Free energy of the spin-½ Heisenberg model on the trilayer square lattice with two types of bond at T = 5

The infinite trilayer square lattice has sites A, B and C in each cell (x,y). With a bare letter meaning cell 0, the bonds of type 1 are the translates of A–B, B–B(1,0), B–B(0,1) and B–C; those of type 2 are the translates of A–A(1,0), A–A(0,1), C–C(1,0) and C–C(0,1). Each site has Pauli matrices σ = (X, Y, Z), and H is the sum of −σᵢ·σⱼ over bonds of type 1 and (1/2) σᵢ·σⱼ over bonds of type 2. Bound f = −T ln tr e^(−H/T) per site.

Bounds are rounded outwards (lower ones down, upper ones up). Gaps and their scale Δ come from the printed numbers, and Δ is rounded up.

Cover the lattice with copies of a tile of N sites. The product of their Gibbs states gives Nf ≤ −T ln tr e^(−H_tile/T) + ⟨cut bonds⟩ (Gibbs–Bogoliubov). For a lower bound, put bonds related by H's symmetries in one class, and divide each coupling in the tile by the share of its class that the tiles keep. H is then the mean of that tiling's symmetric images, and as f is concave in H, Nf is at least the scaled tile's free energy.

The tile 1 = A, 2 = B, 3 = C has these levels.
total spin 1/2: 0, 4
total spin 3/2: −2
The trace is 4e^(2/5) + 2 + 2e^(−4/5) ≈ 8.866, and the cut bonds average zero, so f ≤ −3.6370. It lacks a class of bond, and so gives no lower bound.

The tile 1 = A(0,−1), 2 = B(0,−1), 3 = C(0,−1), 4 = A, 5 = B, 6 = C, repeated by (1,0) and (0,2), has these levels.
total spin 0: the characteristic polynomial has the factor E³ − 6E² − 24E + 96, and the levels are −4.403, 2, 2.910, 4, 7.493
total spin 1: the characteristic polynomial has the factor E⁴ − 4E³ − 44E² + 48E + 64, and the levels are −5.396, 2 − 2√3, 2 − 2√2, −0.799, 0, 1.760, 2 + 2√2, 2 + 2√3, 8.435
total spin 2: −2√6, −4, −2, 2, 2√6
total spin 3: −4
With them unrounded, the trace is 3e^(1.08) + 5e^(0.98) + e^(0.88) + 12e^(4/5) + 5e^(2/5) + … ≈ 84.75, so f ≤ −3.6997. Scaling 1–4, 2–5, 3–6 by 4 makes the trace 3e^(3.27) + 5e^(2.06) + 5e^(2) + e^(1.51) + 3e^(1.27) + … ≈ 218.114, so f ≥ −4.4876.

These are the bounds from the tiles found to keep the most squared coupling, with times that leave out that search.
N | bonds kept | f ≥ | f ≤ | time
3 | 2 of 8 | – | −3.6370 | <0.01 s
6 | 7 of 16 | −4.4876 | −3.6997 | 0.02 s
9 | 12 of 24 | −4.2884 | −3.7202 | 0.06 s
12 | 20 of 32 | −4.1093 | −3.7624 | 2 s

Now order the sites by y, then x, then letter. Give each a shield, a few earlier sites, and let h be its bonds to earlier sites. By strong subadditivity, f is at least the mean over sites of ⟨h⟩ − T[S(site and shield) − S(shield)]. Each term alone is at least −T ln λmax(R), where R is e^(−h/T) traced over the site.
A has the earlier neighbours A(−1,0), A(0,−1), and R has eigenvalues 2.000, 2.086 (×3). Its shield then grows by B(−1,0), B(0,−1), B(1,−1), A(1,−1).
B has the earlier neighbours A, B(−1,0), B(0,−1), and R has eigenvalues 2.107 (×4), 2.554 (×4). Its shield then grows by B(1,−1), C(−1,0), C(0,−1).
C has the earlier neighbours B, C(−1,0), C(0,−1), and R has eigenvalues 2.107 (×2), 2.115 (×4), 2.355 (×2). Its shield then grows by C(1,−1), B(1,−1), B(−1,0).
So −(5/3) ln(2.086 × 2.554 × 2.355) gives f ≥ −4.22. The Markov entropy decomposition instead minimizes that mean over density matrices that agree wherever their images under H's symmetries overlap, with shields grown to k sites. Its gap to the best tiling's f ≤ −3.7624 is given relative to Δ = 0.439, the most that the best lower bound lets f lie below −T ln 2.
k | unknown averages | f ≥ | gap/Δ | time
2 | 12 | −3.9959 | 53% | 0.2 s
3 | 17 | −3.9863 | 51% | 0.2 s
4 | 55 | −3.9132 | 34% | 0.4 s
5 | 234 | −3.9085 | 33% | 2 s
6 | 574 | −3.9038 | 32% | 12 s

These are some uncertified averages in the density matrices that attain those bounds, with a dash where none of them holds the sites.
average | k = 2 | k = 3 | k = 6
⟨XX⟩ on A, B | 0.150 | 0.144 | 0.141
⟨XX⟩ on B, B(1,0) | 0.205 | 0.193 | 0.158
⟨XX⟩ on A, A(1,0) | −0.129 | −0.137 | −0.104
⟨ZZ⟩ on A, B(−1,0) | 0.084 | 0.001 | 0.009
⟨ZZ⟩ on A(−1,0), A(0,−1) | 0.333 | 0.330 | 0.031
⟨ZZ⟩ on A(0,−1), B(−1,0) | – | 0.095 | 0.009
⟨ZZ⟩ on B(−1,0), B(0,−1) | 0.333 | 0.333 | 0.096

With translations as the only lattice symmetry, k = 5 gives −3.9436. For comparison, the high-temperature series −T ln 2 − (5/2)T⁻¹ + (7/6)T⁻² + (343/48)T⁻³ is no bound. It is set beside the bounds on f here.
T | k = 5 ≥ | tiles ≤ | series
20 | −13.985 | −13.947 | −13.984
10 | −7.169 | −7.094 | −7.163
5 | −3.909 | −3.762 | −3.862
5/2 | −2.495 | −2.215 | −2.089
5/4 | −2.036 | −1.546 | 1.539